Shooting with a truncated series for a quadratic-plus-quartic potential on the line

(a) A particle on the line has H = −d²/dx² + V with V = x⁴/5 + 2x² (ħ²/2m = 1). E₀ is its lowest energy. Enclose E₀ with a few terms of a Taylor series.
(b) As in (a), with V = x⁴/2 + 2x².
(c) As in (a), with V = x⁴ + 2x².

(a) The ground state has no node, so work among even states. By symmetry all formulas are written for x > 0.

Solve (H − E)Pφ = 0 by a series P = Σcₙxⁿ with c₀ = 1, and cut it off, leaving (H − E)Pφ = Rφ. If P > 0 and R ≥ 0, Barta's inequality gives E₀ ≥ E. If R ≤ 0 up to a first zero of P, then Pφ cut off there is a trial state, and E₀ ≤ E.

With E = 7/5 and φ = e^(−x²/2), n(n − 1)cₙ = (2n − 22/5)cₙ₋₂ + cₙ₋₄ + (1/5)cₙ₋₆. So c₂ = (−2/5)/2 = −1/5 and c₄ = (−18/25 + 1)/12 = 7/300. Stopping there,
  P = 7x⁴/300 − x²/5 + 1 = (7/300)(x² − 30/7)² + 4/7 > 0
  R = 7x⁸/1500 − x⁶/60 + 133x⁴/750 = (7/1500)x⁴(x² − 25/14)² + 6823x⁴/42000 ≥ 0
so E₀ ≥ 7/5 = 1.4.

With E = 3/2 and φ = e^(−3x²/4), n(n − 1)cₙ = (3n − 6)cₙ₋₂ − (1/4)cₙ₋₄ + (1/5)cₙ₋₆. So c₂ = 0/2 = 0 and c₄ = (−1/4)/12 = −1/48. Stopping there,
  P(3) = 1 − 27/16 < 0
  −R = x⁸/240 − x⁶/192 + x⁴/20 = (1/240)x⁴(x² − 5/8)² + 743x⁴/15360 ≥ 0 up to x = 3
so E₀ ≤ 3/2 = 1.5.

So 1.400 ≤ E₀ ≤ 1.500, a gap of 6.7% of the zero-point energy. Numerically (uncertified) E₀ ≈ 1.4818. On the same scale the lower bound misses it by 5.5%, and the upper by 1.2%.

(b) With E = 3/2 and φ = e^(−x²), n(n − 1)cₙ = (4n − 15/2)cₙ₋₂ − 2cₙ₋₄ + (1/2)cₙ₋₆. So c₂ = (1/2)/2 = 1/4 and c₄ = (17/8 − 2)/12 = 1/96. Stopping there,
  P = x⁴/96 + x²/4 + 1 > 0
  R = x⁸/192 + 5x⁶/48 + 11x⁴/64 ≥ 0
so E₀ ≥ 3/2 = 1.5.

With E = 8/5 and φ = e^(−3x²/4), n(n − 1)cₙ = (3n − 61/10)cₙ₋₂ − (1/4)cₙ₋₄ + (1/2)cₙ₋₆. So c₂ = (−1/10)/2 = −1/20 and c₄ = (−59/200 − 1/4)/12 = −109/2400. Stopping there,
  P(3) = 1 − 9/20 − 2943/800 < 0
  −R = 109x⁸/4800 + 131x⁶/9600 + 671x⁴/24000 ≥ 0 up to x = 3
so E₀ ≤ 8/5 = 1.6.

So 1.500 ≤ E₀ ≤ 1.600, a gap of 6.4% of the zero-point energy. Numerically (uncertified) E₀ ≈ 1.5652. On the same scale the lower bound misses it by 4.2%, and the upper by 2.2%.

(c) With E = 8/5 and φ = e^(−5x²/4), n(n − 1)cₙ = (5n − 91/10)cₙ₋₂ − (17/4)cₙ₋₄ + cₙ₋₆. So c₂ = (9/10)/2 = 9/20 and c₄ = (981/200 − 17/4)/12 = 131/2400. Stopping there,
  P = 131x⁴/2400 + 9x²/20 + 1 > 0
  R = 131x⁸/2400 + 2093x⁶/9600 + 5479x⁴/24000 ≥ 0
so E₀ ≥ 8/5 = 1.6.

With E = 7/4 and φ = e^(−x²), n(n − 1)cₙ = (4n − 31/4)cₙ₋₂ − 2cₙ₋₄ + cₙ₋₆. So c₂ = (1/4)/2 = 1/8 and c₄ = (33/32 − 2)/12 = −31/384. Stopping there,
  P(3) = 1 + 9/8 − 837/128 < 0
  −R = 31x⁸/384 − 55x⁶/192 + 863x⁴/1536 = (31/384)x⁴(x² − 55/31)² + 14653x⁴/47616 ≥ 0 up to x = 3
so E₀ ≤ 7/4 = 1.75.

So 1.600 ≤ E₀ ≤ 1.750, a gap of 8.9% of the zero-point energy. Numerically (uncertified) E₀ ≈ 1.6778. On the same scale the lower bound misses it by 4.6%, and the upper by 4.3%.